Proving the ground-state spin of a seven-site cluster with 15 bonds as the repulsion varies

The seven sites have one orbital each, and the 15 bonds are 1–2–3–4–5, 1–4, 1–6, 1–7, 2–4, 2–5, 2–6, 2–7, 3–6, 3–7, 4–6 and 4–7. The Hamiltonian is H = −t Σ hᵢⱼ + U Σ nᵢ↑nᵢ↓, where hᵢⱼ = Σσ (c†ᵢσ cⱼσ + h.c.) hops along a bond. Here t = 1, so energies are in units of t.

E(S) is the finite model's lowest energy with eight electrons and total spin S. Which spin is lowest at each point of 1.5 ≤ U ≤ 16?

Lower bounds are rounded down, intervals where the spin is proved are rounded inwards, and those that contain a crossing outwards. Percentages come from the printed intervals.

The one-electron levels are −4.562, −0.438, 0 (twice), 1 and 2 (twice), so eight free electrons close a shell below a gap of 1.000. Values on a grid prove nothing in between, but each E is a minimum of functions linear in U, and so is concave. It therefore lies above the chord through any two lower bounds, between their points, and below the straight line ⟨H(U)⟩ of any one trial state, whose slope is that state's number of doubly occupied sites. The lower bounds below come from verified Cholesky factorizations (the numbers of multiplets are 490 for S = 0, 588 for S = 1 and 140 for S = 2; 2.0 s in all), and the lines from the lowest state at each point, rounded upwards.

U | E(0) ≥ | line above E(0) | E(1) ≥ | line above E(1) | E(2) ≥ | line above E(2) | other spins ≥
1.5 | −6.3409 | −9.7949 + 2.3028U | −6.0034 | −8.7735 + 1.8468U | −4.6729 | −6.8572 + 1.4563U | −3.0616
2.2 | −4.7729 | −9.5629 + 2.1774U | −4.7620 | −8.5031 + 1.7006U | −3.6851 | −6.6933 + 1.3675U | −2.3616
2.5 | −4.2360 | −8.4238 + 1.6752U | −4.2609 | −8.3608 + 1.64U | −3.2802 | −6.6104 + 1.3322U | −2.0616
3 | −3.4193 | −8.1971 + 1.5927U | −3.4649 | −8.1017 + 1.5457U | −2.6277 | −6.4643 + 1.2789U | −1.5616
4 | −1.8999 | −7.7081 + 1.4521U | −2.0006 | −7.5661 + 1.3915U | −1.3931 | −6.1749 + 1.1955U | −0.5616
5.5 | 0.1581 | −7.0097 + 1.3033U | −0.0344 | −6.8801 + 1.2447U | 0.3367 | −5.8165 + 1.1188U | 0.9384
8 | 3.1375 | −6.0271 + 1.1456U | 2.9116 | −6.1239 + 1.1295U | 3.0488 | −5.4322 + 1.0602U | 3.4384
10 | 5.3807 | −5.6331 + 1.1014U | 5.1233 | −5.7419 + 1.0866U | 5.1459 | −5.2451 + 1.0392U | 5.4384
12 | 7.5542 | −5.3364 + 1.0743U | 7.2695 | −5.4713 + 1.0618U | 7.2113 | −5.1167 + 1.0274U | 7.4384
16 | 11.7840 | −4.9261 + 1.0444U | 11.4578 | −5.1157 + 1.0359U | 11.2935 | −4.9536 + 1.0155U | 11.4384

The lines above E(2) from U = 12 and 16 meet at U ≈ 13.7059, at a height of 8.9647. The nearest rival chord, under E(1), is at 9.0557 there and clears both ends too, so S = 2 on that whole interval. Between U = 2.2 and 2.5, the chord under E(1) minus the line −9.5629 + 2.1774U above E(0) goes from 0.01062 to −0.1415, which gives S = 0 from 2.2 up to 2.22. Between U = 10 and 12, the chord under E(2) minus the line −5.7419 + 1.0866U above E(1) goes from 0.0218 to −0.0860, which gives S = 1 from 10 up to 10.40. Between U = 12 and 10, the chord under E(1) minus the line −5.1167 + 1.0274U above E(2) goes from 0.0574 to −0.0340, which gives S = 2 from 12 down to 10.744. The points were chosen one at a time, each near the middle of a long stretch that was still open. Using every interval's chords and the lines from its two ends, they decide this much:

point added | proved | share of the range left open
1.5 and 16 | S = 0 on (1.5, 1.8); S = 2 on (15.14, 16) | 92%
8 | S = 0 on (1.5, 1.86); S = 1 on (7.32, 9.38); S = 2 on (12.91, 16) | 62%
4 | S = 0 on (1.5, 1.98); S = 1 on (3.74, 4.75) and (6.27, 9.38); S = 2 on (12.91, 16) | 47%
12 | S = 0 on (1.5, 1.98); S = 1 on (3.74, 4.75) and (6.27, 9.53); S = 2 on (11.08, 16) | 33%
3 | S = 0 on (1.5, 2.05); S = 1 on (2.89, 4.75) and (6.27, 9.53); S = 2 on (11.08, 16) | 27%
10 | S = 0 on (1.5, 2.05); S = 1 on (2.89, 4.75) and (6.27, 10.4); S = 2 on (10.7, 16) | 18%
5.5 | S = 0 on (1.5, 2.05); S = 1 on (2.89, 10.4); S = 2 on (10.7, 16) | 7.9%
2.5 | S = 0 on (1.5, 2.1); S = 1 on (2.45, 10.4); S = 2 on (10.7, 16) | 4.5%
2.2 | S = 0 on (1.5, 2.22); S = 1 on (2.33, 10.4); S = 2 on (10.7, 16) | 2.8%

The singlet and the triplet cross somewhere in 2.22 ≤ U ≤ 2.33. At U = 2.2 their lines' slopes are 2.1774 and 1.7006, so raising U favours the triplet. The triplet and the quintet cross somewhere in 10.40 ≤ U ≤ 10.70. At U = 10 their lines' slopes are 1.0866 and 1.0392, so raising U favours the quintet.